Exactly solvable pieces for the spin-5/2 Heisenberg model on the body-centred tetragonal lattice, J = (1, 1/2)

Spins 5/2 sit on the infinite body-centred tetragonal lattice (square layers, each over the squares' centres of the last). Its 3D cell has one site (A), and A(0,0,1) is A shifted by (0,0,1) cells. Each cell's six bonds form two symmetry classes:
class 1, J₁ = 1: A–A(0,0,1), A–A(1,−1,0) (in a layer, making sheets)
class 2, J₂ = 1/2: A–A(1,0,0), A–A(0,1,0), A–A(1,0,1), A–A(0,1,1) (between layers, making a connected net)
H = Σ J Sᵢ·Sⱼ counts each bond once, with ħ = 1. Bound the ground-state energy per site, e.

Decimal bounds are rounded outwards (lower ones down, upper ones up). Gaps and percentages come from the printed numbers.

Let cₖ be the mean of ⟨S·S⟩ over class k. The classes have 2 and 4 bonds per site, so e = 2c₁ + 2c₂. An operator inequality on a small piece, averaged over its symmetry copies, constrains c₁ and c₂ in any state. Minimizing e under such constraints gives a lower bound. A piece's sites are numbered as listed, and a sum of spins shares its letter with its quantum number.

Single bonds allow −35/4 ≤ c₁, c₂ ≤ 25/4, so e ≥ −35, with the optimum c = (−35/4, −35/4).

Stars.
(a) On the four-arm star {A, A(0,0,1), A(0,0,−1), A(1,−1,0), A(−1,1,0)}, K = S₂+S₃+S₄+S₅ and T = S₁+K give S₁·K = (1/2)T(T+1) − (1/2)K(K+1) − 35/8, with minimum −55/2 at (K, T) = (10, 15/2) (next −25 at (9, 13/2), then −45/2 at (8, 11/2)). Its four bonds of class 1 give 4c₁ ≥ −55/2, which the last optimum's −35 violates.
(b) On the twelve-arm star {A, A(1,0,0), A(−1,0,0), A(0,1,0), A(0,−1,0), A(0,0,1), A(0,0,−1), A(1,−1,0), A(−1,1,0), A(1,0,1), A(−1,0,−1), A(0,1,1), A(0,−1,−1)}, K = S₂+…+S₁₃ and T = S₁+K give S₁·K = (1/2)T(T+1) − (1/2)K(K+1) − 35/8, with minimum −155/2 at (K, T) = (30, 55/2) (next −75 at (29, 53/2), then −145/2 at (28, 51/2)). Its four class-1 and eight class-2 bonds give 4c₁ + 8c₂ ≥ −155/2, which the last optimum's −105 violates.
By (a) and (b), e = (1/4)(4c₁) + (1/4)(4c₁ + 8c₂) ≥ −55/8 − 155/8 = −105/4, now at c = (−55/8, −25/4).

Simplices.
(c) On the tetrahedron {A, A(1,0,0), A(0,1,0), A(0,0,−1)}, T = S₁+S₂+S₃+S₄ gives S₁·S₂ + S₁·S₃ + S₁·S₄ + S₂·S₃ + S₂·S₄ + S₃·S₄ = (1/2)T(T+1) − 35/2, with minimum −35/2 at T = 0 (next −33/2 at 1, then −29/2 at 2). Its bonds 1–4, 2–3 (class 1) and 1–2, 1–3, 2–4, 3–4 (class 2) give 2c₁ + 4c₂ ≥ −35/2, which the last optimum's −155/4 violates.
By (a) and (c), e = (1/4)(4c₁) + (1/2)(2c₁ + 4c₂) ≥ −55/8 − 35/4 = −125/8, now at c = (−55/8, −15/16).

Complete multipartite pieces.
(d) On the square pyramid {A, A(1,0,0), A(0,1,1), A(0,1,0), A(1,0,1)}, K = S₂+S₃, L = S₄+S₅ and T = S₁+K+L give S₁·K + S₁·L + K·L = (1/2)T(T+1) − (1/2)L(L+1) − (1/2)K(K+1) − 35/8, with minimum −34 at (K, L, T) = (5, 5, 1/2) (next −65/2 at (5, 5, 3/2)). Its bonds 2–4, 2–5, 3–4, 3–5 (class 1) and 1–2, 1–3, 1–4, 1–5 (class 2) give 4c₁ + 4c₂ ≥ −34, which the last optimum's −125/4 satisfies.
They gain nothing, as c = (−55/8, −15/16) still satisfies all 6 inequalities kept for these pieces. The others aren't listed here.

Pieces with weighted inner bonds.
(e) On the 5-site piece {A, A(0,0,1), A(1,0,0), A(0,1,0), A(0,0,−1)}, K = S₃+S₄+S₅, L = S₂+K and T = S₁+L give 7S₁·L + 5(S₃·S₄ + S₃·S₅ + S₄·S₅) = (7/2)T(T+1) − (7/2)L(L+1) + (5/2)K(K+1) − 385/4, with minimum −595/4 at (K, L, T) = (5/2, 5, 5/2) and (7/2, 6, 7/2) (next −575/4 at (3/2, 4, 3/2) and (9/2, 7, 9/2)). Its bonds 1–2, 1–5, 3–4 (class 1) and 1–3, 1–4, 3–5, 4–5 (class 2), counted with their weights, give 19c₁ + 24c₂ ≥ −595/4, which the last optimum's −1225/8 violates.
By (a) and (e), e = (5/48)(4c₁) + (1/12)(19c₁ + 24c₂) ≥ −275/96 − 595/48 = −1465/96, now at c = (−55/8, −145/192).

Trial states give upper bounds.
Put A up, reversing with each step along the second or third axis. Then 2 of 2 and 2 of 4 bonds are antiparallel, so c = (−25/4, 0) and e ≤ −25/2 = −12.5.
On each antiparallel bond of class 1, with i up and j down, now apply exp(−2iθ SˣᵢSʸⱼ), and write s = sin θ, u = cos θ. These gates commute, and a partner of spin S shortens a site's mean spin by u^(2S). Summing 2S over a site's partners gives m = 20. With g = uᵐ⁻¹, a gated bond's ⟨S·S⟩ is multiplied by gᵢgⱼ + s(gᵢ + gⱼ), and any other's by u^(2S) for each partner that its ends don't share:
  c₁ = −(25/4)u³⁸ − (25/2)su¹⁹
  c₂ = 0
At s = 0.05, c ≈ (−6.5700, 0) and e ≤ −13.1400.

Each row keeps the pieces above it, except in the last column. Gaps run from the exact fractions above to the −13.1400 of the gated state, relative to its magnitude.
pieces added | inequalities kept for these pieces (the strongest for each left side) | e ≥ | gap | e ≥ from these and single bonds
single bonds | 4 | −35.0000 | 166% | −35.0000
stars | 7 | −26.2500 | 99.8% | −26.2500
simplices | 1 | −15.6250 | 19% | −17.5000
complete multipartite pieces | 6 | −15.6250 | 19% | −17.0000
pieces with weighted inner bonds | 288 | −15.2605 | 16% | −15.4717
The last column also rests on:
  24c₁ + 8c₂ ≥ −180, from weights 6 (3–5, 3–6, 4–5, 4–6) and 1 (1–3, 1–4, 1–5, 1–6, 2–3, 2–4, 2–5, 2–6) on the octahedron {A, A(1,1,1), A(1,0,0), A(0,1,1), A(0,1,0), A(1,0,1)}
  for simplices, e = c₁ + (1/2)(2c₁ + 4c₂) ≥ −35/4 − 35/4 = −35/2
  for complete multipartite pieces, e = (1/2)(4c₁ + 4c₂) ≥ −17
  for pieces with weighted inner bonds, e = (4/53)(19c₁ + 24c₂) + (5/212)(24c₁ + 8c₂) ≥ −595/53 − 225/53 = −820/53
Of the inequalities kept in all rows together, 296 aren't printed above, as no bound in the table needs them.

So −15.2605 ≤ e ≤ −13.1400. The gated state leaves slack 1.2200 in (a) and 23.9200 in (e). Multiplied by 5/48 and 1/12, that is 6% and 94% of the gap of 2.1205. With e ≤ −13.1400, single bonds and the lettered inequalities force −6.875 ≤ c₁ ≤ −4.390; −2.180 ≤ c₂ ≤ 0.305.

Varying J₂ alone also uses:
  3c₁ + 8c₂ ≥ −145/4, from weights 1 (1–2, 1–3, 1–4, 1–5, 1–6, 2–3, 2–4, 2–5, 2–6, 3–4, 5–6) on the 6-site piece {A, A(0,0,1), A(−1,0,0), A(0,−1,0), A(1,0,1), A(0,1,1)}
  16c₁ + 31c₂ ≥ −545/4, from weights 5 (1–2, 3–4, 5–6) and 4 (1–3, 1–4, 1–5, 1–6, 2–3, 2–4, 2–5, 2–6) on the 6-site piece {A, A(1,0,0), A(0,1,0), A(0,0,−1), A(1,−1,0), A(1,0,1)}
  15c₁ + 32c₂ ≥ −545/4, from weights 5 (1–2, 3–4, 5–6) and 4 (1–3, 1–4, 1–5, 1–6, 2–3, 2–4, 2–5, 2–6) on the 6-site piece {A, A(0,0,1), A(−1,0,0), A(0,−1,0), A(1,0,1), A(0,1,1)}
  4c₁ + 16c₂ ≥ −80, from weights 2 (1–2, 1–3, 1–4, 1–5, 1–6, 1–7, 1–8, 1–9) and 1 (2–3, 4–5, 6–7, 8–9) on the four-triangle windmill {A, A(1,0,0), A(1,0,1), A(−1,0,0), A(−1,0,−1), A(0,1,0), A(0,1,1), A(0,−1,0), A(0,−1,−1)}
The bound is then a broken line:
J₂ | optimal c | e ≥
0 to 12/19 | (−55/8, −145/192) | −55/4 − (145/48)J₂
12/19 to 31/32 | (−1073/164, −167/164) | −1073/82 − (167/41)J₂
31/32 to 16/15 | (−545/188, −545/188) | −545/94 − (545/47)J₂
16/15 to 4/3 | (35/12, −45/8) | 35/6 − (45/2)J₂
4/3 to 2 | (15/4, −95/16) | 15/2 − (95/4)J₂